The scattering length of the potential e^(−3r) (1 − 3e^(−r))² in the s wave, bounded by its Born series

In the continuum in three dimensions, H = −∇² + g v(r) (ħ = 1, mass ½), with v(r) = e^(−3r) (1 − 3e^(−r))². At zero energy and ℓ = 0 the radial function R approaches 1 − a/r. How tightly do N Born terms confine a at g = −11.9 and g = 25, and what changes with v multiplied by e^(−r)?

Bounds are rounded outwards (lower ones down, upper ones up), as is the limit on the eigenvalues x, but coefficients in formulas go to the nearest. Percentages, except shares of μ, come from the printed numbers.

Expand r R = Σ(−g)ⁿfₙ from the free solution f₀ = r. Later orders are bounded and solve −fₙ₊₁″ = v fₙ with fₙ₊₁(0) = 0. Then a = m₀g − m₁g² + m₂g³ − …, with mₙ = fₙ₊₁(∞).

v f₀ = r e^(−3r) − 6r e^(−4r) + 9r e^(−5r)
f₁ = 1651/54000 − (2/27 + r/9)e^(−3r) + (3/16 + 3r/8)e^(−4r) − (18/125 + 9r/25)e^(−5r)
m₀ = 1651/54000 ≈ 0.03057407
m₁ ≈ 0.001721603, m₂ ≈ 0.0001129365, m₃ ≈ 7.514943×10⁻⁶, m₄ ≈ 5.011007×10⁻⁷, m₅ ≈ 3.342560×10⁻⁸, m₆ ≈ 2.229775×10⁻⁹

These are moments of a positive measure μ on the eigenvalues x of the Birman–Schwinger kernel K = √v (−∇²)⁻¹ √v, and a = ∫ g dμ/(1 + gx). Here Tr K = 173/1800 ≈ 0.096111 and Tr K² = 1471921/317520000 ≈ 0.0046357, which exceeds each x², so 0 < x < 1/14.6. For g > −14.6, Jensen's inequality for dμ shows that (1651g/54000)/(1 + 0.0563092g) is below a for repulsion and above it for attraction. For x dμ it gives a ≤ 1651g/54000 − 0.00172160g²/(1 + 0.0655996g). For (1 − 14.6x)dμ, whose mean is (m₁ − 14.6m₂)/(m₀ − 14.6m₁) ≈ 0.0133728, it gives a ≥ 0.00675815g/(1 + 0.0133728g) + 0.0238159g/(1 + 5g/73). With m₀m₂ − m₁² ≈ 4.8901×10⁻⁷, m₀m₃ − m₁m₂ ≈ 3.5331×10⁻⁸ and m₁m₃ − m₂² ≈ 1.8310×10⁻¹⁰, the two-point Gauss rule sharpens the first formula to (1651g/54000 + 0.000487343g²)/(1 + 0.0722490g + 0.000374421g²). Decimals are shown rounded, while these formulas, the Born sums and the bounds use unrounded ones. The tables use such rules for N moments, fixing nodes at the ends of the range as needed (Radau, Lobatto), and gaps are relative to a as found by direct integration.

At g = −11.9 the sector has no bound state, since 11.9 < 14.6:
N | Born sum | lower | upper | gap
1 | −0.3638 | −1.97 | −0.36 | 105%
2 | −0.6076 | −1.69 | −1.10 | 39%
3 | −0.7979 | −1.629 | −1.475 | 10%
4 | −0.9486 | −1.587 | −1.5255 | 4.0%
5 | −1.068 | −1.539 | −1.52848 | 0.69%
6 | −1.163 | −1.52930 | −1.5286460 | 0.043%
7 | −1.238 | −1.5286581 | −1.528648326 | 0.00064%
Direct integration (uncertified) gives −1.528648407, so the four-term sum misses by 38% and the Gauss rule by 0.21%.

At g = 25 the series diverges, its radius being below m₀/m₁ ≈ 17.76:
N | Born sum | lower | upper | gap
1 | 0.7644 | 0.281 | 0.765 | 138%
2 | −0.3117 | 0.317 | 0.368 | 14%
3 | 1.453 | 0.3461 | 0.3568 | 3.0%
4 | −1.483 | 0.35159 | 0.3541 | 0.71%
5 | 3.411 | 0.35177 | 0.352024 | 0.072%
6 | −4.750 | 0.35198797 | 0.352010 | 0.0063%
Direct integration (uncertified) gives 0.35198882, so the upper bound has 84% of the slack at N = 4.

With v multiplied by e^(−r):
v f₀ = r e^(−4r) − 6r e^(−5r) + 9r e^(−6r)
f₁ = 223/12000 − (1/32 + r/16)e^(−4r) + (12/125 + 6r/25)e^(−5r) − (1/12 + r/4)e^(−6r)
m₀ = 223/12000 ≈ 0.01858333
m₁ ≈ 0.0008511309, m₂ ≈ 0.00004265161, m₃ ≈ 2.160297×10⁻⁶
Now Tr K = 29/400 = 0.0725 and Tr K² ≈ 0.0026842, so 0 < x < 1/19.3. For g > −19.3, 0.00287606g/(1 + 0.0129630g) + 0.0157073g/(1 + 10g/193) ≤ a ≤ 223g/12000 − 0.000851131g²/(1 + 0.0501117g). At g = −11.9 that is −0.5280 ≤ a ≤ −0.5197, around the integrated −0.52292, a gap of 1.6% instead of 10%. The Gauss rule (223g/12000 + 0.000196364g²)/(1 + 0.0563674g + 0.000286518g²) gives a ≤ −0.52280. Numerically, the largest x is 1/19.70 instead of 1/14.99, and its share of μ 89% instead of 83%.